Which operators carry a lower bound: 4 electrons in 4 orbitals of the ethylenechloronium ion with its C1–Cl bond stretched to 2.40 Å

The ethylenechloronium ion (C₂H₄Cl⁺, SMILES C1C[Cl+]1, with its heavy atoms numbered from the left), with its C1–Cl bond stretched from 1.80 to 2.40 Å. Its heavy atoms lie in the xy plane. Bond lengths in Å: C2–Cl 1.90. We keep 4 electrons in 4 localized RHF/6-31G orbitals, and freeze the other 28. Filled in the mean field: 1 = σ(C2–Cl), 2 = pz(Cl). Empty: 3 = p(C1), 4 = σ*(C2–Cl).

Let a_p and b_p remove an up and a down electron from orbital p, and E_pq = a_p†a_q + b_p†b_q. Then H = Σ h_pq E_pq + ½ Σ (pq|rs) (E_pq E_rs − δ_qr E_ps) is defined by these rounded integrals, with h_pq = h_qp and (pq|rs) = (qp|rs) = (rs|pq). Any others are set to zero. That can drop small repulsion integrals, apart from their mean field, which we add to h. With that and the rounding, this H is only a model of the active space. Energies are in millihartree.
h11 = −2211, h22 = −2012, h33 = −1281, h44 = −1594, h13 = −159, h14 = 173, h34 = 120
(11|11) = 508, (11|22) = 401, (11|33) = 325, (11|44) = 478, (22|22) = 538, (22|33) = 246, (22|44) = 376, (33|33) = 553, (33|44) = 298, (44|44) = 505
(12|12) = 23, (13|13) = 42, (14|14) = 128, (23|23) = 4, (24|24) = 16, (34|34) = 15
(11|13) = 54, (11|14) = 6, (22|13) = 56, (22|14) = −98, (22|34) = −31, (33|13) = −71, (33|14) = 21, (33|34) = 15, (44|13) = 57, (44|14) = 47, (44|34) = 15
(12|23) = 6, (12|24) = −17, (13|14) = −11, (13|34) = −6, (14|34) = 40, (23|24) = −5

E₀ is the lowest energy of this finite-basis H for 4 electrons with total spin 0. ⟨H⟩ is linear in the moments γ_pq = ⟨E_pq⟩ and Γ(pq|rs) = ⟨E_pq E_rs⟩ − δ_qr γ_ps, the spin-free one- and two-electron reduced density matrices (RDMs). As H is real, we can take the state to be real, with γ_pq = γ_qp and Γ(pq|rs) = Γ(rs|pq) = Γ(qp|sr). Minimizing ⟨H⟩ over all values of the moments that meet a chosen set of necessary conditions is a semidefinite program, and gives a lower bound (the variational 2-RDM method, or bootstrap).

Our operators are the excitations E_pq, the triplet excitations M_pq = √6 b_p†a_q, the singlet pairs S_pq = b_q a_p + b_p a_q, the triplet pairs T_pq = √6 a_q a_p, the hole pairs S† and T†, and c_p = √2 a_p and c†. The square roots only clear fractions. Averaging a state over all directions of its spin leaves γ and Γ unchanged, so we always do so, for trial states too. Then γ and Γ determine the averages of our operators' products. Normal ordering gives
⟨E_pq†E_rs⟩ = δ_pr γ_qs + Γ(qp|rs)
⟨M_pq†M_rs⟩ = 3δ_pr γ_qs − Γ(qp|rs) − 2Γ(qs|rp)
⟨S_pq†S_rs⟩ = Γ(pr|qs) + Γ(ps|qr)
For holes, add 2δ_pq w_rs + 2δ_rs w_pq − δ_ps w_rq − δ_rq w_ps to each Γ(pq|rs), where w = δ − γ.

The N-representability conditions that we impose are:
- Sum rules, two for the number of electrons and one for the total spin: R = Σ γ_pp − 4, R_pq = Σ_r Γ(pq|rr) − 3γ_pq and V_pq = Σ_r Γ(pr|rq) are zero.
- Box bounds: 0 ≤ γ_pp ≤ 2, 0 ≤ Γ(pp|qq) ≤ 4, and any other γ is within ±1 and Γ within ±2.
- ⟨A†A⟩ ≥ 0 for each single operator A above.
- The square O†O has ⟨O†O⟩ ≥ 0 for every real combination O of the operators in a chosen basis, so that their moment matrix ⟨A†B⟩ is positive semidefinite. It has a block for each type of operator, and the constant 1 counts as type E. Complete blocks give the P (S, T), Q (S†, T†) and G (E, M) conditions.

This H is small enough to diagonalize, so we do that first. To make a trial state, we take the main kets of the exact lowest state, and optimize and round their amplitudes. This trial state, which we don't normalize, gives an upper bound. In its kets, pq creates the singlet pair a_p†b_q† + a_q†b_p†, and pp creates a_p†b_p†.
ψ = 100|11 22⟩ − 11|22 44⟩ − 3|22 33⟩ + 2|22 34⟩ − |11 44⟩
Its energy is U ≈ −5858.426, and its correlation energy, counted from its first ket, is 16.4. The orbitals hold 1.97, 2.00, 0.00 and 0.02 electrons, each rounded separately. By the gap we mean U minus the lower bound, and by a gain or loss a rise or fall of the lower bound. We also use E₀ to judge our progress and decide when to stop.

We start with all 73 operators in the basis. The bound is then −5858.706, and the gap is 0.280. Adding the T1 and T2 conditions as well, ⟨O†O + OO†⟩ ≥ 0 for every cubic O, would leave 0.236. The question is which of our operators the bound needs, if we let the gap grow to a limit of about 3.1. Choices are made before rounding, and ties or very near ties are broken arbitrarily. Gains, losses and computed bounds follow from the rounded gaps, so a very small gain or loss shows as zero. Moments, matrix entries, weights and other diagnostics are each rounded from unrounded values, so they can disagree in the last digits, or show as zero when small. Numbers are computed in floating point unless they are called proved. Proved bounds are rounded outwards, and the windows between them come from the printed numbers, as do percentages. By the minimizer we mean the optimal moments, taken near their analytic centre if they aren't unique.

Leaving aside the smallest blocks:
block | operators | gap without it | gap with no other block
E | 17 | 0.306 | 20.12
M | 16 | 0.459 | 38.6
S | 10 | 1.726 | 794
S† | 10 | 0.832 | 854
T | 6 | 0.280 | 2476
T† | 6 | 0.280 | 2476

The dual solution is a certificate: it writes ⟨H⟩ as the bound plus nonnegative terms, such as weighted squares. A term's slack is its value in ψ, so the slacks add up to the gap and show where the bound, or ψ, falls short. In a tight certificate, an operator's square can therefore have a large weight only if the operator nearly annihilates ψ. A certificate's split into squares isn't unique, so squares that we quote in different places can come from different splits.

These are some of the certificate's main squares:
weight | operator | slack
191 | E14 + 0.16 E43 + 0.13 E44 − 0.2 + … | 0.034
92 | S11† + 0.11 S44† + 0.08 S22† − 0.04 S34† + … | 0.024
83 | M11 − 0.38 M14 + 0.27 M44 + 0.21 M33 + … | 0.016
73 | S33 − 0.77 S13 + 0.35 S44 + 0.32 S34 + … | 0.007
48 | S44 + 0.69 S14 + 0.62 S13 + 0.51 S34 + … | 0.007
48 | E43 − 0.66 E13 + 0.4 E44 − 0.43 + … | 0.006
45 | M13 − 0.92 M43 − 0.38 M44 − 0.19 M34 + … | 0.003
26 | M44 − 0.68 M14 − 0.29 M43 − 0.25 M34 + … | 0.006
Since E14 takes an electron from the nearly empty σ*(C2–Cl), it nearly annihilates ψ, and its square averages to only 0.025 there.
To see why S11† and S44† go together, note that S11†|22 44⟩ = S44†|11 22⟩. These kets have amplitudes −11 and 100 in ψ, so they cancel in S11† + 0.11 S44†. Its square averages to 0.0067 in ψ, against 0.054 for S11† alone.
The sum M33 + M44 is √6 times the spin-lowering operator of p(C1) and σ*(C2–Cl) together, whose spins largely cancel: its square averages to 0 in ψ, against 0.0024 for M44 alone.

We first remove the whole of blocks T, T†, c and c†, which leaves a gap of 0.280. We then try removing each operator in turn, and drop E12, E21, E22, E23, E24, E32, E42, M12, M21, M22, M23, M24, M32, M42, S12, S23, S24, S12†, S23† and S24†, which add little. That leaves a gap of 0.286. From here we remove one operator at a time. Removing an operator is like adding an infinite ε to its diagonal entry in the moment matrix. As ε grows, the bound falls at the rate Z, the operator's diagonal entry in the certificate's Gram matrix. But Z shrinks as other operators take over, at first over the range r = −Z/(dZ/dε). So Zr is a rough guide to the loss. It is usually too low, and far too low if the others can't take over fully. One extra solve gives Z and r for every operator, from the interior-point solver's Hessian on the central path at a barrier weight of gap/200. The first time, we try every removal by solving again. After that we try the four with the least Zr, five at random, and those that lost least when last tried. We take the one that loses least, and the tables show it with a random sample of the others that we tried.

With 33 operators left, the gap is 0.286. We try 33 removals, and show 8.
operator | Z | r | Zr | loss
E14 | 176 | 0.00054 | 0.10 | 0.040
E31 | 0.15 | 0.33 | 0.050 | 0.056
E33 | 4.9 | 0.0022 | 0.011 | 0.008
E41 | 2.4 | 0.041 | 0.10 | 0.056
M34 | 2.9 | 0.0072 | 0.021 | 0.050
S13 | 51 | 0.00085 | 0.043 | 0.083
S14 | 32 | 0.00055 | 0.018 | 0.036
S22 | 0.030 | 0.86 | 0.026 | 0.095
We remove E33, which counts the electrons in p(C1). That makes M14 matter more: its loss rises from 0.043 to 0.126.

With 32 operators left, the gap is 0.294. We try 12 removals, and show 6.
operator | Z | r | Zr | loss
E14 | 156 | 0.00024 | 0.037 | 0.041
E43 | 60 | 0.0021 | 0.13 | 0.269
M33 | 4.1 | 0.0031 | 0.013 | 0.015
S34 | 19 | 0.00056 | 0.011 | 0.060
S22† | 78 | 0.0059 | 0.46 | 42.0
S33† | 0.025 | 1.2 | 0.030 | 0.023
We remove M33, which flips the spin in p(C1). That makes M14 matter more: its loss rises from 0.126 to 1.353.
The new minimizer has Γ(44|44) = 0.0257 (0.0241 in ψ). For A = M44, B = M33, C = M34 and D = M14,
⟨A†A⟩ = 3γ44 − 3Γ(44|44) = 0.00330
⟨A†B⟩ = −Γ(33|44) − 2Γ(34|43) = −0.00372, ⟨B†B⟩ = 3γ33 − 3Γ(33|33) = 0.0055
⟨A†C⟩ = −3Γ(34|44) = 0.01515, ⟨B†C⟩ = 3γ34 − 3Γ(33|34) = −0.0146, ⟨C†C⟩ = 3γ44 − 2Γ(33|44) − Γ(34|43) = 0.0755
⟨A†D⟩ = −3Γ(14|44) = 0.0042, ⟨B†D⟩ = −2Γ(13|34) − Γ(14|33) = −0.0004, ⟨C†D⟩ = −2Γ(13|44) − Γ(14|43) = −0.0002, ⟨D†D⟩ = 3γ44 − 2Γ(11|44) − Γ(14|41) = 0.078
So O = A + 0.3B − 0.15C − 0.05D has ⟨O†O⟩ = −0.00019, against 0.00024 in ψ.

With 31 operators left, the gap is 0.309. We try 13 removals, and show 6.
operator | Z | r | Zr | loss
E11 | 5.6 | 0.0050 | 0.028 | 0.036
E13 | 54 | 0.029 | 1.6 | 19.55
E14 | 140 | 0.0012 | 0.17 | 0.489
S14 | 58 | 0.0016 | 0.093 | 0.398
S11† | 8.2 | 0.0054 | 0.044 | 38.7
S33† | 0.012 | 1.7 | 0.020 | 0.031
We remove S33†, which puts a singlet pair into p(C1). That makes the constant matter more: its loss rises from 0.039 to 0.081.
The new minimizer has Γ(14|14) = −0.222 (−0.217 in ψ; coefficient 128 in ⟨H⟩, counting every term with this moment). For A = S11†, B = S44†, C = S34† and D = S33†,
⟨A†A⟩ = 4 − 4γ11 + 2Γ(11|11) = 0.05643
⟨A†B⟩ = 2Γ(14|14) = −0.4445, ⟨B†B⟩ = 4 − 4γ44 + 2Γ(44|44) = 3.944
⟨A†C⟩ = 2Γ(13|14) = 0.080, ⟨B†C⟩ = −2γ34 + 2Γ(34|44) = 0.003, ⟨C†C⟩ = 2 − γ33 − γ44 + Γ(33|44) + Γ(34|43) = 1.97
⟨A†D⟩ = 2Γ(13|13) = −0.130, ⟨B†D⟩ = 2Γ(34|34) = 0.02, ⟨C†D⟩ = −2γ34 + 2Γ(33|34) = 0.01, ⟨D†D⟩ = 4 − 4γ33 + 2Γ(33|33) = 3.99
So O = A + 0.11B − 0.04C + 0.03D has ⟨O†O⟩ = −0.0010, against 0.00013 in ψ.

With 30 operators left, the gap is 0.340. We try 20 removals, and show 7.
operator | Z | r | Zr | loss
1 | 48 | 0.0033 | 0.16 | 0.081
E11 | 11 | 0.013 | 0.14 | 0.078
E44 | 21 | 0.011 | 0.23 | 0.168
M41 | 0.77 | 0.27 | 0.21 | 0.734
S13 | 70 | 0.030 | 2.1 | 532
S11† | 1.3 | 0.0037 | 0.005 | 38.9
S44† | 0.067 | 0.74 | 0.050 | 0.313
We remove E11, which counts the electrons in σ(C2–Cl). That makes M41 matter more: its loss rises from 0.734 to 3.61.

With 29 operators left, the gap is 0.418. We try 8 removals.
operator | Z | r | Zr | loss
1 | 0.028 | 0.85 | 0.024 | 0.033
E13 | 49 | 0.044 | 2.2 | 22.23
E34 | 2.8 | 0.016 | 0.045 | 0.082
E44 | 2.8 | 0.031 | 0.087 | 0.140
M43 | 51 | 0.13 | 6.6 | 25.41
S11 | 1.5 | 1.3 | 2.0 | 2.81
S13† | 0.89 | 0.017 | 0.015 | 1.699
S14† | 12 | 0.0044 | 0.053 | 1.365
We remove the constant.
The new minimizer has Γ(14|14) = −0.223 (−0.217 in ψ; coefficient 128 in ⟨H⟩) and Γ(14|41) = −0.0013 (−0.0002 in ψ; coefficient 128 in ⟨H⟩). For A = E14, B = E41, C = E31 and D = 1,
⟨A†A⟩ = γ44 + Γ(14|41) = 0.02593
⟨A†B⟩ = Γ(14|14) = −0.22252, ⟨B†B⟩ = γ11 + Γ(14|41) = 1.970
⟨A†C⟩ = Γ(13|14) = 0.0386, ⟨B†C⟩ = Γ(13|41) = 0.001, ⟨C†C⟩ = γ11 + Γ(13|31) = 1.97
⟨A†D⟩ = γ14 = 0.0149, ⟨B†D⟩ = γ14 = 0.015, ⟨C†D⟩ = γ13 = −0.01, ⟨D†D⟩ = 1
So O = A + 0.11B − 0.02C − 0.02D has ⟨O†O⟩ = −0.00022, against 0.00040 in ψ.

With 28 operators left, the gap is 0.451. We try 10 removals, and show 6.
operator | Z | r | Zr | loss
E34 | 2.8 | 0.016 | 0.045 | 0.082
E44 | 2.7 | 0.032 | 0.086 | 0.141
M41 | 1.1 | 0.74 | 0.81 | 3.98
S13 | 69 | 0.077 | 5.3 | 532
S13† | 0.86 | 0.017 | 0.015 | 1.701
S34† | 0.13 | 2.6 | 0.34 | 0.570
We remove E34, which moves an electron from σ*(C2–Cl) to p(C1).
The new minimizer has Γ(34|43) = −0.003 (0.001 in ψ; coefficient 15 in ⟨H⟩) and Γ(13|34) = 0.0023 (0.0000 in ψ; coefficient −12 in ⟨H⟩). For A = E43, B = E13, C = E34 and D = E44,
⟨A†A⟩ = γ33 + Γ(34|43) = 0.00541
⟨A†B⟩ = Γ(13|34) = 0.00232, ⟨B†B⟩ = γ33 + Γ(13|31) = 0.0060
⟨A†C⟩ = Γ(34|34) = 0.00845, ⟨B†C⟩ = Γ(13|43) = −0.0009, ⟨C†C⟩ = γ44 + Γ(34|43) = 0.0244
⟨A†D⟩ = γ34 + Γ(34|44) = −0.0117, ⟨B†D⟩ = Γ(13|44) = 0.0009, ⟨C†D⟩ = Γ(34|44) = −0.0049, ⟨D†D⟩ = γ44 + Γ(44|44) = 0.053
So O = A − 0.4B − 0.3C + 0.2D has ⟨O†O⟩ = −0.00069, against 0.00070 in ψ.

With 27 operators left, the gap is 0.533. We try 12 removals, and show 6.
operator | Z | r | Zr | loss
E31 | 0.15 | 1.0 | 0.15 | 0.245
E44 | 3.1 | 0.033 | 0.10 | 0.158
M31 | 0.12 | 4.8 | 0.58 | 0.950
S34 | 38 | 0.0088 | 0.33 | 204.0
S13† | 1.0 | 0.016 | 0.016 | 1.761
S14† | 13 | 0.0037 | 0.048 | 1.459
We remove E44, which counts the electrons in σ*(C2–Cl). That makes E41 matter more: its loss rises from 0.488 to 0.762.
The new minimizer has Γ(13|34) = 0.006 (0.000 in ψ; coefficient −12 in ⟨H⟩) and Γ(34|43) = −0.005 (0.001 in ψ; coefficient 15 in ⟨H⟩). For A = E43, B = E13, C = E44 and D = E31,
⟨A†A⟩ = γ33 + Γ(34|43) = 0.0073
⟨A†B⟩ = Γ(13|34) = 0.0064, ⟨B†B⟩ = γ33 + Γ(13|31) = 0.0099
⟨A†C⟩ = γ34 + Γ(34|44) = −0.0135, ⟨B†C⟩ = Γ(13|44) = 0.0022, ⟨C†C⟩ = γ44 + Γ(44|44) = 0.054
⟨A†D⟩ = Γ(13|43) = −0.001, ⟨B†D⟩ = Γ(13|13) = −0.073, ⟨C†D⟩ = Γ(13|44) = 0.00, ⟨D†D⟩ = γ11 + Γ(13|31) = 1.97
So O = A − 0.8B + 0.3C − 0.03D has ⟨O†O⟩ = −0.0026, against 0.0024 in ψ.

With 26 operators left, the gap is 0.691. We try 14 removals, and show 7.
operator | Z | r | Zr | loss
E14 | 87 | 0.0030 | 0.26 | 1.618
E31 | 0.17 | 1.1 | 0.19 | 0.293
E41 | 1.4 | 0.22 | 0.31 | 0.762
S11 | 1.3 | 1.3 | 1.7 | 3.47
S14 | 77 | 0.0044 | 0.34 | 3.46
S33 | 79 | 0.11 | 8.7 | 745
S11† | 8.3 | 0.014 | 0.12 | 38.5
We remove E31, which moves an electron from σ(C2–Cl) to p(C1).
The new minimizer has Γ(13|34) = 0.013 (0.000 in ψ; coefficient −12 in ⟨H⟩). For A = E13, B = E43, C = E31 and D = E41,
⟨A†A⟩ = γ33 + Γ(13|31) = 0.0139
⟨A†B⟩ = Γ(13|34) = 0.0125, ⟨B†B⟩ = γ33 + Γ(34|43) = 0.0132
⟨A†C⟩ = Γ(13|13) = −0.083, ⟨B†C⟩ = Γ(13|43) = −0.001, ⟨C†C⟩ = γ11 + Γ(13|31) = 1.96
⟨A†D⟩ = Γ(13|14) = 0.047, ⟨B†D⟩ = γ13 + Γ(14|43) = −0.016, ⟨C†D⟩ = Γ(13|41) = 0.00, ⟨D†D⟩ = γ11 + Γ(14|41) = 1.96
So O = A − 0.9B + 0.04C − 0.03D has ⟨O†O⟩ = −0.0033, against 0.0031 in ψ.

With 25 operators left, the gap is 0.984. We try 10 removals, and show 6.
operator | Z | r | Zr | loss
E41 | 1.1 | 0.27 | 0.30 | 0.691
M43 | 52 | 0.42 | 22 | 58.2
S11 | 1.2 | 1.2 | 1.4 | 3.72
S22 | 0.045 | 4.3 | 0.19 | 8.22
S14† | 13 | 0.0089 | 0.12 | 1.932
S44† | 0.19 | 1.3 | 0.25 | 0.582
We remove S44†, which puts a singlet pair into σ*(C2–Cl). That makes E41 matter more: its loss rises from 0.691 to 1.075.
The new minimizer has Γ(22|22) = 1.95 (2.00 in ψ) and Γ(24|24) = −0.09 (−0.02 in ψ; coefficient 16 in ⟨H⟩). For A = S22†, B = S11† and C = S44†,
⟨A†A⟩ = 4 − 4γ22 + 2Γ(22|22) = 0.004
⟨A†B⟩ = 2Γ(12|12) = 0.000, ⟨B†B⟩ = 4 − 4γ11 + 2Γ(11|11) = 0.050
⟨A†C⟩ = 2Γ(24|24) = −0.18, ⟨B†C⟩ = 2Γ(14|14) = −0.45, ⟨C†C⟩ = 4 − 4γ44 + 2Γ(44|44) = 3.93
So O = A + 0.9B + 0.15C has ⟨O†O⟩ = −0.043, against 0.012 in ψ.

With 24 operators left, the gap is 1.566. We try 12 removals, and show 7.
operator | Z | r | Zr | loss
E14 | 75 | 0.010 | 0.75 | 2.11
E41 | 1.4 | 0.49 | 0.69 | 1.075
M31 | 0.21 | 12 | 2.5 | 3.22
M34 | 13 | 0.15 | 2.0 | 3.40
S33 | 72 | 0.36 | 26 | 745
S14† | 18 | 0.030 | 0.54 | 3.19
S34† | 0.17 | 3.3 | 0.56 | 1.021
We remove S34†, which puts a singlet pair into p(C1) and σ*(C2–Cl). That makes S22 matter more: its loss rises from 39.1 to 57.9.
The new minimizer has Γ(22|22) = 1.94 (2.00 in ψ) and Γ(23|24) = 0.13 (0.00 in ψ; coefficient −10 in ⟨H⟩). For A = S22† and B = S34†,
⟨A†A⟩ = 4 − 4γ22 + 2Γ(22|22) = 0.001
⟨A†B⟩ = 2Γ(23|24) = 0.26, ⟨B†B⟩ = 2 − γ33 − γ44 + Γ(33|44) + Γ(34|43) = 1.95
So O = A − 0.1B has ⟨O†O⟩ = −0.032, against 0.020 in ψ.

Every removal that we try now would take the gap past our limit, so we stop. A check of all the removals shows that the cheapest, of E41, would raise it to 4.12. We end with these 23 operators, for which the bound is −5861.013 and the gap is 2.587:
Block E: E13, E14, E41, E43
Block M: M11, M13, M14, M31, M34, M41, M43, M44
Block S: all but S12, S23 and S24
Block S†: S11†, S13†, S14†, S22†

Losses don't add. Two operators that can stand in for each other lose more together than the sum, and two that need each other lose less. We try a random 40 of the 192 pairs that share an orbital or a block. These are the three that lose most relative to the sum, the two that lose least, and three more at random:
A | B | without A | without B | without both
E13 | E43 | 71.8 | 69.3 | 72.3
E14 | E41 | 2.54 | 1.53 | 2.59
M11 | S11† | 13.53 | 39.3 | 180.3
M34 | M44 | 4.92 | 13.71 | 64.0
M41 | S34 | 6.09 | 223.4 | 230.8
M44 | S14 | 13.71 | 10.07 | 854
S13 | S22 | 532 | 57.9 | 589
S11† | S22† | 39.3 | 40.1 | 40.2

For comparison, a greedy search upwards from an empty basis picks these, with the gap after each: M21 and M24 → 2466; M23 → 2148; E13 and E33 → 1648; E14, E34, E41 and E44 → 581; E43 → 343; M12 → 222.1; E31 → 123.1; M42 → 73.4; E11 → 37.6; the constant → 26.82; M32 → 18.69; M14 and M41 → 9.00; S11 and S33 → 5.69; S13 → 3.78; S44 → 2.700; S22 → 2.186.

For a proof in whole numbers, we take the conditions that we chose, and leave out operators or split blocks wherever that loses little. We then search for whole numbers near their sum-of-squares certificate for 20⟨H⟩, by lattice reduction and simulated annealing, having found nothing good enough for 10⟨H⟩. Each Gram matrix Z below is given by its lower triangle. It is positive semidefinite, since in Gaussian elimination every pivot is positive, and so Σ Z_AB ⟨A†B⟩ ≥ 0.

E14: 1506
E13: −812 945
E43: 692 −813 705
E41: 204 −122 104 28
Pivots: 1506, 507, 5.5, 0.08

M14: 1786
M13: 87 1607
M44: −224 −421 1259
M43: −79 −1358 324 1153
M11: −747 7 −112 5 358
M34: 180 −377 −444 332 4 353
M41: −216 17 0 −13 95 −19 27
M31: 37 −66 32 55 −21 11 −6 4
Pivots: 1786, 1603, 1126, 4.5, 8.7, 1.5, 0.02, 0.004

S44: 1751
S14: 1284 1720
S33: 573 −543 1498
S13: −93 910 −1330 1320
S34: 330 −35 510 −314 1119
S11: 214 126 111 −54 32 28
S22: 80 63 20 −5 −50 11 8
Pivots: 1751, 778, 119, 19, 437, 0.08, 0.01

S22†: 1427
S14†: −233 309
S11†: 104 106 64
S13†: 65 −119 −47 64
Pivots: 1427, 271, 0.60, 6.9

Sum rules: −27629 R + 5719 R11 + 2240 R13 − 3920 R14 + 2301 R22 + 2619 R33 − 1240 R34 + 5214 R44 + 251 V11 + 240 V13 − 680 V14 + 209 V22 − 129 V33 − 200 V34 + 111 V44
Subtract the averages of all these from 20⟨H⟩. For example, these coefficients of 20⟨H⟩ split as follows:
γ34: 4800 = −1624 (E) + 2466 (M) + 238 (S†) + 3720 (sum rules)
Γ(12|21): 460 = 460 (sum rules)
Γ(13|13): 840 = 396 (M) + 444 (S)
Γ(13|14): −440 = −244 (E) − 324 (M) + 128 (S)
Γ(14|14): 2560 = 408 (E) + 1296 (M) + 856 (S)
Γ(22|34): −1240 = −1240 (sum rules)
Γ(24|24): 320 = 320 (S)
Γ(24|42): 320 = 320 (sum rules)
The remainder is −117226 + 5Γ(22|44) + 44Γ(33|33) + 20Γ(33|44), which by the box bounds is at least −117226.
So E₀ ≥ −117226/20. The computed bound was −5861.013, so this shorter proof gives up 0.287.

With the trial state, we have proved −5861.300 ≤ E₀ ≤ −5858.425, a window of 2.875, or 18% of ψ's correlation energy. Our earlier diagonalization gave E₀ ≈ −5858.662, so the lower bound is off by 2.638 and the upper by 0.237.